Low levels of the Cornell potential for strangeonium, bounded by tangent power laws

In the continuum in three dimensions, H = −2∇² + V(r), in GeV and GeV⁻¹, for two quarks of mass 0.5, with V(r) = −0.4/r + 0.2r. A level (n,ℓ) has n radial nodes and angular momentum ℓ. Bound (0,0), (0,1), (1,0), (0,2), (0,3), (1,2), (0,4), (2,1) and (1,3), with errors relative to each level's kinetic energy.

Bounds are rounded outwards (lower ones down, upper ones up). Errors and gaps come from the printed numbers.

Here V′ = 0.4/r² + 0.2 is positive, and V″ = −0.8/r³. If V is a convex function of h(r), each tangent c + a h lies below V and bounds every level from below, by min–max. Concavity gives upper bounds. Any contact radius t is valid. The tables round the best t, and give the tangent's a and c, the level in the potential a h, and the bound that results. Errors are measured from the middle of the node count's intervals, in the last table.

For h = −1/r, rV″ + 2V′ = 0.4 is positive, so V is convex in h. Then a = 0.4 + 0.2t² and c = 0.4t. The Coulomb levels give E ≥ c − 0.125a²/N², with N = n + ℓ + 1. This is best where t³V′ = 0.4t + 0.2t³ equals 4N².
level | N | t | a | c | level of a h | lower | error
(0,0) | 1 | 2.5 | 1.650 | 1.0000 | −0.3403 | 0.659 | 47%
(0,1) | 2 | 4.2 | 3.928 | 1.6800 | −0.4822 | 1.197 | 30%
(1,0) | 2 | 4.2 | 3.928 | 1.6800 | −0.4822 | 1.197 | 73%
(0,2) | 3 | 5.5 | 6.450 | 2.2000 | −0.5778 | 1.622 | 21%
(0,3) | 4 | 6.7 | 9.378 | 2.6800 | −0.6871 | 1.992 | 17%
(1,2) | 4 | 6.7 | 9.378 | 2.6800 | −0.6871 | 1.992 | 45%
(0,4) | 5 | 7.9 | 12.882 | 3.1600 | −0.8297 | 2.330 | 14%
(2,1) | 4 | 6.7 | 9.378 | 2.6800 | −0.6871 | 1.992 | 67%
(1,3) | 5 | 7.9 | 12.882 | 3.1600 | −0.8297 | 2.330 | 37%

For h = r², rV″ − V′ = −1.2/r² − 0.2 is negative, so V is concave in h. Then a = 0.2/t³ + 0.1/t and c = 0.1t − 0.6/t. The oscillator gives E ≤ c + M√(2a), with M = 4n + 2ℓ + 3. This is best where t³V′ = 0.4t + 0.2t³ equals M².
level | M | t | a | c | level of a h | upper | error
(0,0) | 3 | 3.4 | 0.03450 | 0.1635 | 0.7880 | 0.952 | 27%
(0,1) | 5 | 4.9 | 0.022108 | 0.3676 | 1.0514 | 1.419 | 13%
(1,0) | 7 | 6.2 | 0.016968 | 0.5232 | 1.2895 | 1.813 | 26%
(0,2) | 7 | 6.2 | 0.016968 | 0.5232 | 1.2895 | 1.813 | 8.7%
(0,3) | 9 | 7.3 | 0.014213 | 0.6478 | 1.5174 | 2.166 | 6.6%
(1,2) | 11 | 8.4 | 0.012242 | 0.7686 | 1.7212 | 2.490 | 15%
(0,4) | 11 | 8.4 | 0.012242 | 0.7686 | 1.7212 | 2.490 | 5.2%
(2,1) | 13 | 9.4 | 0.010879 | 0.8762 | 1.9176 | 2.794 | 20%
(1,3) | 13 | 9.4 | 0.010879 | 0.8762 | 1.9176 | 2.794 | 13%

For h = r, V″ = −0.8/r³ is negative, so V is concave in h. Then a = 0.4/t² + 0.2 and c = −0.8/t. By scaling, E ≤ c + 2ε(0.5a)^(2/3), where ε is a node-count bound for −∇² + r.
level | ε | t | a | c | level of a h | upper | error
(0,0) | 2.3382 | 3.2 | 0.23906 | −0.2500 | 1.1347 | 0.885 | 10%
(0,1) | 3.3613 | 4.7 | 0.21811 | −0.1702 | 1.5345 | 1.365 | 2.6%
(1,0) | 4.088 | 5.8 | 0.21189 | −0.1379 | 1.8306 | 1.693 | 6.7%
(0,2) | 4.2482 | 6 | 0.211111 | −0.13333 | 1.89768 | 1.7644 | 1.0%
(0,3) | 5.051 | 7.2 | 0.207716 | −0.11111 | 2.23203 | 2.1210 | 0.57%
(1,2) | 5.6298 | 8 | 0.20625 | −0.1000 | 2.4761 | 2.377 | 1.6%
(0,4) | 5.7945 | 8.2 | 0.205949 | −0.09756 | 2.54604 | 2.4485 | 0.34%
(2,1) | 6.2077 | 8.8 | 0.20517 | −0.0909 | 2.7207 | 2.630 | 2.3%
(1,3) | 6.3322 | 9 | 0.20493827 | −0.088889 | 2.773192 | 2.6844 | 0.92%

A validated node count gives the true levels. They are shown with the gap between the best bounds above, the uncertified kinetic energy and mean radius, and the local power 1 + rV″/V′ there:
level | E between | envelope gap | ⟨T⟩ | ⟨r⟩ | power
(0,0) | 0.8445 and 0.8446 | 57% | 0.396 | 3.10 | 0.66
(0,1) | 1.3514 and 1.3515 | 33% | 0.516 | 4.67 | 0.83
(1,0) | 1.6508 and 1.6509 | 79% | 0.626 | 5.69 | 0.88
(0,2) | 1.75773 and 1.75774 | 22% | 0.635 | 5.98 | 0.89
(0,3) | 2.11677 and 2.11678 | 17% | 0.746 | 7.16 | 0.92
(1,2) | 2.3638 and 2.3639 | 46% | 0.830 | 7.98 | 0.94
(0,4) | 2.44560 and 2.44561 | 14% | 0.849 | 8.24 | 0.94
(2,1) | 2.6087 and 2.6088 | 70% | 0.914 | 8.81 | 0.95
(1,3) | 2.67588 and 2.67589 | 38% | 0.927 | 9.01 | 0.95

Of the eight steps between these levels in order of energy, the envelopes prove (0,0) < (0,1) and (0,2) < (0,3). Convexity in −1/r itself (Baumgartner–Grosse–Martin) puts (1,0) above (0,1), (1,2) above (0,3), (2,1) above (1,2) and (1,3) above (0,4), in fact by 0.30, 0.25, 0.24 and 0.23. Concavity in r² puts (1,0) below (0,2), (1,2) below (0,4) and (2,1) below (1,3), in fact by 0.11, 0.082 and 0.067.